Temple and Schur bounds for Fe₄ as a butterfly

All 4 sites are Fe³⁺ (s = 5/2). H = Σ J Sᵢ·Sⱼ over 5 bonds (model values, cm⁻¹):
J = 50 on 1–3
J = 45 on 1–4
J = 20 on 1–2, 2–3
J = 16 on 2–4
Bound E(S), the lowest energy of total spin S, and find the ground state's spin.

Bounds are rounded outwards (lower ones down, upper ones up), and the squared elements w and the terms of Schur's sum are rounded up. Errors and differences come from the printed numbers.

With S(…) summing spins, H is H₀ = 45 S₁·S(3,4) + 20 S(1,3,4)·S₂ plus V = 5 S₁·S₃ − 4 S₂·S₄. If S(3,4) and S(1,3,4) have spins a and b, H₀ has Kambe's levels ε = −22.5 a(a+1) + 12.5 b(b+1) + 10 S(S+1) − 284.375. Piece by piece,
  5 S₁·S₃ ≥ −5×(5/2)×(5/2 + 1) = −43.75
  −4 S₂·S₄ ≥ −4×(5/2)×(5/2) = −25
So V ≥ −43.75 − 25 = −68.75.

By Weyl, a sector's nth level is at least its nth ε − 68.75; ρ is this bound for n = 2. Its first Kambe state has ⟨H⟩ = η ≥ E, where each bond of V adds J × projection factors × the dot product of the groups it joins. V's squared elements w to other states follow from 6j symbols, and only nonzero ones are listed. Temple gives E ≥ η − Σw/(ρ − η) if η < ρ. The Schur complement gives E ≥ L if L < ρ and Σ w/(ε − 68.75 − L) ≤ η − L.

S = 0, 6 multiplets: (a, b) = (5, 5/2) at ε = −850, (4, 5/2) at −625, (3, 5/2) at −445, (2, 5/2) at −310, …
  η = −850 + 5×(1/2)×(−15) − 4×(6/7)×(−35/4) = −857.5, and ρ = −693.75.
  To (4, 5/2) at −625: w = (5 − 4)²×275/144 < 1.91
  Temple: E ≥ −857.5 − 1.91/163.75 ≥ −857.51167.
  Schur: L = −857.51167 works, as 1.91/163.76167 ≤ 0.011664 ≤ 0.01167.

S = 1, 15 multiplets: (a, b) = (5, 5/2) at ε = −830, (5, 7/2) at −742.5, (4, 3/2) at −667.5, (4, 5/2) at −605, …
  η = −830 + 5×(1/2)×(−15) − 4×(6/7)×(−31/4) = −11773/14, between −840.92857143 and −840.92857142, and ρ = −811.25.
  To (5, 7/2) at −742.5: w = 4²×75/98 < 12.2449
  To (4, 3/2) at −667.5: w = 4²×77/54 < 22.8149
  To (4, 5/2) at −605: w = (35×5 − 31×4)²×11/7056 < 4.05485
  To (4, 7/2) at −517.5: w = 4²×25/2646 < 0.151172
  Temple: E ≥ −840.92857143 − 39.265822/29.67857142 ≥ −842.25161.
  Schur: L = −841.57375 works, as 12.2449/30.32375 + 22.8149/105.32375 + 4.05485/167.82375 + 0.151172/255.32375 ≤ 0.4038056 + 0.21661686 + 0.02416136 + 0.00059208 = 0.6451759 ≤ 0.64517857.

S = 2, 21 multiplets: (a, b) = (5, 5/2) at ε = −790, (5, 7/2) at −702.5, (4, 3/2) at −627.5, (5, 9/2) at −590, …
  η = −790 + 5×(1/2)×(−15) − 4×(6/7)×(−23/4) = −11309/14, between −807.78571429 and −807.78571428, and ρ = −771.25.
  To (5, 7/2) at −702.5: w = 4²×405/196 < 33.0613
  To (4, 3/2) at −627.5: w = 4²×11/3 < 58.6667
  To (4, 5/2) at −565: w = (35×5 − 23×4)²×11/7056 < 10.7397
  To (4, 7/2) at −477.5: w = 4²×5/196 < 0.408164
  Temple: E ≥ −807.78571429 − 102.875864/36.53571428 ≥ −810.60148.
  Schur: L = −809.23801 works, as 33.0613/37.98801 + 58.6667/112.98801 + 10.7397/175.48801 + 0.408164/262.98801 ≤ 0.87030882 + 0.51922943 + 0.06119906 + 0.00155203 = 1.45228934 ≤ 1.45229571.

Diagonalization certifies −857.5083947 ≤ E(0) ≤ −857.5083946. Errors from that upper end, relative to η − E ≈ −857.5 + 857.5083946 = 0.0083946, with Schur and Ritz keeping the lowest Kambe states exactly:
  Weyl: ≥ −918.75 (729536%)
  Temple: ≥ −857.51167 (39%)
  1 state: ≥ −857.51167 (39%), ≤ −857.5 (100%)
  2 states: ≥ −857.5083948 (<0.01%), ≤ −857.5083940 (<0.01%)

For other spins Weyl gives E(3) ≥ −798.75 from (5, 5/2), E(4) ≥ −718.75 from (5, 5/2), E(5) ≥ −618.75 from (5, 5/2), and no less for the rest. So S = 0 is lowest, by between −841.57375 + 857.5083946 = 15.9346446 and −840.92857142 + 857.5083947 = 16.57982328 cm⁻¹.